Testing the correlations of five spins 3/2

Let Cᵢⱼ = 4⟨Sᵢ·Sⱼ⟩, with ħ = 1. Does any state have these values?
  (a) C₁₂ = −12.6, C₁₃ = 3.6, C₁₄ = 3.6, C₁₅ = −3.6, C₂₃ = −3.6, C₂₄ = −3.6, C₂₅ = 3.6, C₃₄ = −3.6, C₃₅ = −6.3, C₄₅ = −0.9
  (b) C₁₂ = 3.5, C₁₃ = −5.5, C₁₄ = −3.5, C₁₅ = −2.5, C₂₃ = −5, C₂₄ = −7.5, C₂₅ = −4, C₃₄ = −2.5, C₃₅ = −5.5, C₄₅ = −10.5
  (c) C₁₂ = −10.5, C₁₃ = −7.5, C₁₄ = −0.5, C₁₅ = −3, C₂₃ = −1.5, C₂₄ = −1, C₂₅ = −8, C₃₄ = −3, C₃₅ = −1, C₄₅ = −9.5
  (d) C₁₂ = −3.6, C₁₃ = 3.6, C₁₄ = −9.6, C₁₅ = −3.6, C₂₃ = −3.6, C₂₄ = 3.6, C₂₅ = −5.4, C₃₄ = −6.6, C₃₅ = −3.6, C₄₅ = 3.6

(a) Each lies in a pair's range, [−15, 9]. The total spin S of a group fixes Σ Sᵢ·Sⱼ over its pairs at [S(S+1) − Σ s(s+1)]/2, and two groups with largest spins a ≥ b have a scalar product of at least −b(a + 1). So sums of C have floors, which the tables test on each group of sites.

For three sites, the sum over all pairs is at least 4·(3/4 − 3·(15/4))/2, at S = 1/2. The sum from each site in turn to the rest, such as C₁₂ + C₁₃, is at least 4·(−3/2)·4.
sites | all pairs ≥ −21 | each site with the rest ≥ −24
1 2 3 | −12.6 | −9, −16.2, 0
1 2 4 | −12.6 | −9, −16.2, 0
1 2 5 | −12.6 | −16.2, −9, 0
1 3 4 | 3.6 | 7.2, 0, 0
1 3 5 | −6.3 | 0, −2.7, −9.9
1 4 5 | −0.9 | 0, 2.7, −4.5
2 3 4 | −10.8 | −7.2, −7.2, −7.2
2 3 5 | −6.3 | 0, −9.9, −2.7
2 4 5 | −0.9 | 0, −4.5, 2.7
3 4 5 | −10.8 | −9.9, −4.5, −7.2

For four sites, the sum over all pairs is at least 4·(0 − 4·(15/4))/2, at S = 0. The sum from each site in turn to the rest, such as C₁₂ + C₁₃ + C₁₄, is at least 4·(−3/2)·(11/2). The three ways of splitting them into two pairs give sums such as C₁₃ + C₁₄ + C₂₃ + C₂₄, of at least 4·(−3)·4.
sites | all pairs ≥ −30 | each site with the rest ≥ −33 | two against two ≥ −48
1 2 3 4 | −16.2 | −5.4, −19.8, −3.6, −3.6 | 0, −16.2, −16.2
1 2 3 5 | −18.9 | −12.6, −12.6, −6.3, −6.3 | 0, −26.1, −11.7
1 2 4 5 | −13.5 | −12.6, −12.6, −0.9, −0.9 | 0, −20.7, −6.3
1 3 4 5 | −7.2 | 3.6, −6.3, −0.9, −10.8 | −9.9, −4.5, 0
2 3 4 5 | −14.4 | −3.6, −13.5, −8.1, −3.6 | −9.9, −4.5, −14.4

For five sites, the sum over all pairs is at least 4·(3/4 − 5·(15/4))/2, at S = 1/2. The sum from each site in turn to the rest, such as C₁₂ + C₁₃ + C₁₄ + C₁₅, is at least 4·(−3/2)·7.
sites | all pairs ≥ −36 | each site with the rest ≥ −42
1 2 3 4 5 | −23.4 | −9, −16.2, −9.9, −4.5, −7.2

All pass, which alone proves nothing. They belong to the mixture of 40% ↑₁↓₂↑₃↑₄↓₅, 30% (1,2)(3,4)↑₅ and 30% (1,2)↓₃↑₄↑₅, where (i,j) is a singlet and an arrow a fully polarized spin.

(b) Each lies in a pair's range, [−15, 9].

sites | all pairs ≥ −21 | each site with the rest ≥ −24
1 2 3 | −7 | −2, −1.5, −10.5
1 2 4 | −7.5 | 0, −4, −11
1 2 5 | −3 | 1, −0.5, −6.5
1 3 4 | −11.5 | −9, −8, −6
1 3 5 | −13.5 | −8, −11, −8
1 4 5 | −16.5 | −6, −14, −13
2 3 4 | −15 | −12.5, −7.5, −10
2 3 5 | −14.5 | −9, −10.5, −9.5
2 4 5 | −22 | −11.5, −18, −14.5
3 4 5 | −18.5 | −8, −13, −16

So no state has them: C₂₄ + C₂₅ + C₄₅ = −7.5 − 4 − 10.5 = −22 is 4.8% beyond its floor.

(c) Each lies in a pair's range, [−15, 9].

sites | all pairs ≥ −21 | each site with the rest ≥ −24
1 2 3 | −19.5 | −18, −12, −9
1 2 4 | −12 | −11, −11.5, −1.5
1 2 5 | −21.5 | −13.5, −18.5, −11
1 3 4 | −11 | −8, −10.5, −3.5
1 3 5 | −11.5 | −10.5, −8.5, −4
1 4 5 | −13 | −3.5, −10, −12.5
2 3 4 | −5.5 | −2.5, −4.5, −4
2 3 5 | −10.5 | −9.5, −2.5, −9
2 4 5 | −18.5 | −9, −10.5, −17.5
3 4 5 | −13.5 | −4, −12.5, −10.5

So no state has them: C₁₂ + C₁₅ + C₂₅ = −10.5 − 3 − 8 = −21.5 is 2.4% beyond its floor.

(d) Each lies in a pair's range, [−15, 9].

sites | all pairs ≥ −21 | each site with the rest ≥ −24
1 2 3 | −3.6 | 0, −7.2, 0
1 2 4 | −9.6 | −13.2, 0, −6
1 2 5 | −12.6 | −7.2, −9, −9
1 3 4 | −12.6 | −6, −3, −16.2
1 3 5 | −3.6 | 0, 0, −7.2
1 4 5 | −9.6 | −13.2, −6, 0
2 3 4 | −6.6 | 0, −10.2, −3
2 3 5 | −12.6 | −9, −7.2, −9
2 4 5 | 1.8 | −1.8, 7.2, −1.8
3 4 5 | −6.6 | −10.2, −3, 0

For four sites, the sum over all pairs is at least 4·(0 − 4·(15/4))/2, at S = 0. The sum from each site in turn to the rest, such as C₁₂ + C₁₃ + C₁₄, is at least 4·(−3/2)·(11/2). The three ways of splitting them into two pairs give sums such as C₁₃ + C₁₄ + C₂₃ + C₂₄, of at least 4·(−3)·4.
sites | all pairs ≥ −30 | each site with the rest ≥ −33 | two against two ≥ −48
1 2 3 4 | −16.2 | −9.6, −3.6, −6.6, −12.6 | −6, −23.4, −3
1 2 3 5 | −16.2 | −3.6, −12.6, −3.6, −12.6 | −9, −14.4, −9
1 2 4 5 | −15 | −16.8, −5.4, −2.4, −5.4 | −15, 0, −15
1 3 4 5 | −16.2 | −9.6, −6.6, −12.6, −3.6 | −23.4, −3, −6
2 3 4 5 | −12 | −5.4, −13.8, 0.6, −5.4 | −12, −12, 0

For five sites, the sum over all pairs is at least 4·(3/4 − 5·(15/4))/2, at S = 1/2. The sum from each site in turn to the rest, such as C₁₂ + C₁₃ + C₁₄ + C₁₅, is at least 4·(−3/2)·7.
sites | all pairs ≥ −36 | each site with the rest ≥ −42
1 2 3 4 5 | −25.2 | −13.2, −9, −10.2, −9, −9

All pass. They belong to the mixture of 40% ↓₁↑₂↓₃↑₄↑₅, 40% (1,4)(2,5)↑₃ and 20% (2,5)(3,4)↑₁.